The one-dimensional exponential model of [Li–H]⁺

Three electrons on a continuous line repel by w(r) = exp(−r/2), in atomic units. Fixed nuclei of charges 3 and 1 at x = −1.25 and 1.25 attract each with v(x) = −3 exp(−|x + 1.25|/2) − exp(−|x − 1.25|/2). E is the lowest doublet, and E′ the lowest quartet. Nuclear repulsion is not included.

Bounds, including those on v and orbital energies, are rounded outwards (lower ones down, upper ones up). Gaps come from the printed numbers.

Cutting the line at ±12 with Neumann conditions can only lower E, and v ≥ −0.016 outside. With one, two or three electrons out there, their repulsion dropped and the rest bounded as below, the energy is at least −4.108 − 0.016 = −4.124, −2.390 − 2 × 0.016 = −2.422 or −3 × 0.016 = −0.048. So a lower bound for |x| < 12 holds on the whole line, up to −4.124.

At the nuclei, v(−1.25) = −3 − exp(−1.25) = −3.287 and v(1.25) = −3 exp(−1.25) − 1 = −1.860. Inside the cuts, orbitals 1 to 5 have energies of at least −2.390, −1.545, −1.031, −0.603, −0.312. Dropping w gives E ≥ −2 × 2.390 − 1.545 = −6.325.

A preliminary trial state gives E ≤ −4.86. Bazley's inequality w ≥ P[P(w + c)⁻¹P]⁻¹P − c holds for any projection P and shift c > 0. If P keeps the orbital products with energy under the cutoff −4.86 + 3c, all others stay at or above −4.86, and a finite matrix gives the bound. Projected singly, the pairs in the orbitals (1,1,2), even or odd under exchange, would trade means for harmonic means:
pair | number | ⟨w⟩ | 1/⟨1/(w + 0.05)⟩ − 0.05
(1,1) even | 1 | 0.694 | 0.632
(1,2) odd | 1.5 | 0.487 − 0.082 ≈ 0.405 | 0.345
(1,2) even | 0.5 | 0.487 + 0.082 ≈ 0.569 | 0.464
First order is about −6.325 + 0.694 + 1.5 × 0.405 + 0.5 × 0.569 ≈ −4.739. The cutoff −4.71 keeps ten doublets and gives −4.909. The best trial state's main configurations in the first eight orbitals have these uncertified weights.
orbitals | energy | in that matrix's lowest state | in the best trial state
(1,1,2) | −2 × 2.390 − 1.545 = −6.325 | 0.8565 | 0.8443
(1,1,3) | −2 × 2.390 − 1.031 = −5.811 | 0.0739 | 0.0730
(1,1,4) | −2 × 2.390 − 0.603 = −5.383 | 0.0440 | 0.0515
(1,2,3) | −2.390 − 1.545 − 1.031 = −4.966 | 0.0222 | 0.0253
(1,2,2) | −2.390 − 2 × 1.545 = −5.480 | 0.0026 | 0.0012
(1,2,4) | −2.390 − 1.545 − 0.603 = −4.538 | left out | 0.0008
(1,1,5) | −2 × 2.390 − 0.312 = −5.092 | 0.0004 | 0.0006
all others | – | 0.0004 | 0.0033

Rayleigh–Ritz with walls at ±12 gives upper bounds, and gaps are relative to w's effect, 1.46.
c | cutoff | Neumann states | lower | upper | gap | time
0.05 | −4.71 | 10 | −4.909 | −4.854 | 3.8% | 40 ms
0.3 | −3.96 | 27 | −4.876 | −4.857 | 1.3% | 40 ms
0.7 | −2.76 | 92 | −4.8660 | −4.8600 | 0.41% | 40 ms
1 | −1.86 | 221 | −4.8639 | −4.8607 | 0.22% | 60 ms
2 | 1.14 | 1429 | −4.86210 | −4.86128 | 0.056% | 1.1 s
So −4.86210 ≤ E ≤ −4.86128. Removing electrons in turn (the least spin is lowest, by Lieb–Mattis) leaves [Li–H]²⁺ in [−4.10762, −4.10757], costing 0.75366 to 0.75453, then [Li–H]³⁺ in [−2.38954, −2.38952], costing 1.71803 to 1.71810.

The same method encloses the other state.
state | bound without w (inside the cuts) | main orbitals and weight | lower | upper | minus E
lowest quartet | −4.966 | (1,2,3), 89% | −3.99213 | −3.99191 | [0.86915, 0.87019]

Moving the two nuclei gives:
distance | nuclear repulsion | that plus E | E′ − E
1.5 | 3w(1.5) = 1.4171 | [−3.8170, −3.8153] | [1.03288, 1.03517]
2 | 3w(2) = 1.1036 | [−3.9363, −3.9346] | [0.94046, 0.94260]
2.5 | 3w(2.5) = 0.859514 | [−4.00259, −4.00176] | [0.86915, 0.87019]
3 | 3w(3) = 0.6694 | [−4.0393, −4.0362] | [0.81699, 0.82052]
4 | 3w(4) = 0.4060 | [−4.0587, −4.0556] | [0.7570, 0.7613]
The total falls at each step outwards.